Josephson-coupled rotors on a triangle

Each site has an angle θᵢ of period 2π, with Lᵢ = −i∂/∂θᵢ and θᵢⱼ = θᵢ − θⱼ. Enclose the lowest eigenvalue E₀ of
  (a) H = L₁² + L₂² + L₃² − 6 cos θ₁₂ − 60 cos θ₁₃ − 6 cos θ₂₃
  (b) H = L₁² + L₂² + L₃² − 20 cos θ₁₂ − 20 cos θ₁₃ − 20 cos θ₂₃
  (c) H = L₁² + L₂² + L₃² − 8 cos θ₁₂ − 8 cos θ₁₃ − 8 cos θ₂₃

Bounds are rounded outwards (lower ones down, upper ones up). Percentages come from the rounded numbers as printed.

(a) For positive ψ, the least value of Hψ/ψ is a lower bound (Barta). Take ln ψ = (1/2) cos θ₁₂ + (7/2) cos θ₁₃ + (1/2) cos θ₂₃. With aᵢⱼ for its coefficients and sᵢ = Σⱼ aᵢⱼ, Lᵢ²ψ/ψ = Σⱼ aᵢⱼ cos θᵢⱼ − (Σⱼ aᵢⱼ sin θᵢⱼ)², and by Cauchy–Schwarz the square is at most sᵢΣⱼ aᵢⱼ sin²θᵢⱼ. The sites have s = 4, 1, 4. For H = Σ CᵢLᵢ² − Σ Jᵢⱼ cos θᵢⱼ, a bond with cosine c then contributes at least −aᵢⱼ(Cᵢsᵢ + Cⱼsⱼ)(1 − c²) − [Jᵢⱼ − aᵢⱼ(Cᵢ + Cⱼ)]c:
  1–2, 2–3: −(5/2)(1 − c²) − 5c ≥ −5, at c = 1
  1–3: −28(1 − c²) − 53c ≥ −5945/112, at c = 53/56
Adding the minima, E₀ ≥ −7065/112 ≥ −63.0804.

For an upper bound, take cos⁶(θ₁₂/2) cos¹⁶(θ₁₃/2). These bonds form a tree, so their angles are independent. A power n has ⟨cos θ⟩ = n/(n + 1), and adds n²/(8n − 4) to ⟨L²⟩ at each end. A bond outside the tree has the product of these means along its path, as the sines average to 0. So ⟨H⟩ = 2·(9/11) + 2·(64/31) − 6·(6/7) − 60·(16/17) − 6·(6/7)·(16/17) ≤ −60.6883.

Hence −63.0804 ≤ E₀ ≤ −60.6883, a gap of 21% of the trial energy's height above the classical minimum (72 − 60.6883 = 11.3117). Numerically (uncertified) E₀ ≈ −61.3065, so the lower bound has 74% of the slack.

(b) Take ln ψ = (3/2) cos θ₁₂ + (3/2) cos θ₁₃ + (3/2) cos θ₂₃. The sites have s = 3, 3, 3. The bonds give
  1–2, 1–3, 2–3: −9(1 − c²) − 17c ≥ −613/36, at c = 17/18
Adding the minima, E₀ ≥ −613/12 ≥ −51.0834.

For an upper bound, take cos¹²(θ₁₂/2) cos¹²(θ₁₃/2). So ⟨H⟩ = 2·(36/23) + 2·(36/23) − 20·(12/13) − 20·(12/13) − 20·(12/13)·(12/13) ≤ −47.7036.

Hence −51.0834 ≤ E₀ ≤ −47.7036, a gap of 27% of the trial energy's height above the classical minimum (60 − 47.7036 = 12.2964). Numerically E₀ ≈ −49.3011, so the lower bound has 53% of the slack.

(c) Take ln ψ = cos θ₁₂ + cos θ₁₃ + cos θ₂₃. The sites have s = 2, 2, 2. The bonds give
  1–2, 1–3, 2–3: −4(1 − c²) − 6c ≥ −25/4, at c = 3/4
Adding the minima, E₀ ≥ −75/4 = −18.75.

For an upper bound, take cos⁶(θ₁₂/2) cos⁶(θ₁₃/2). So ⟨H⟩ = 2·(9/11) + 2·(9/11) − 8·(6/7) − 8·(6/7) − 8·(6/7)·(6/7) = −8796/539 ≤ −16.3191.

Hence −18.75 ≤ E₀ ≤ −16.3191, a gap of 32% of the trial energy's height above the classical minimum (24 − 16.3191 = 7.6809). Numerically E₀ ≈ −17.3310, so the lower bound has 58% of the slack.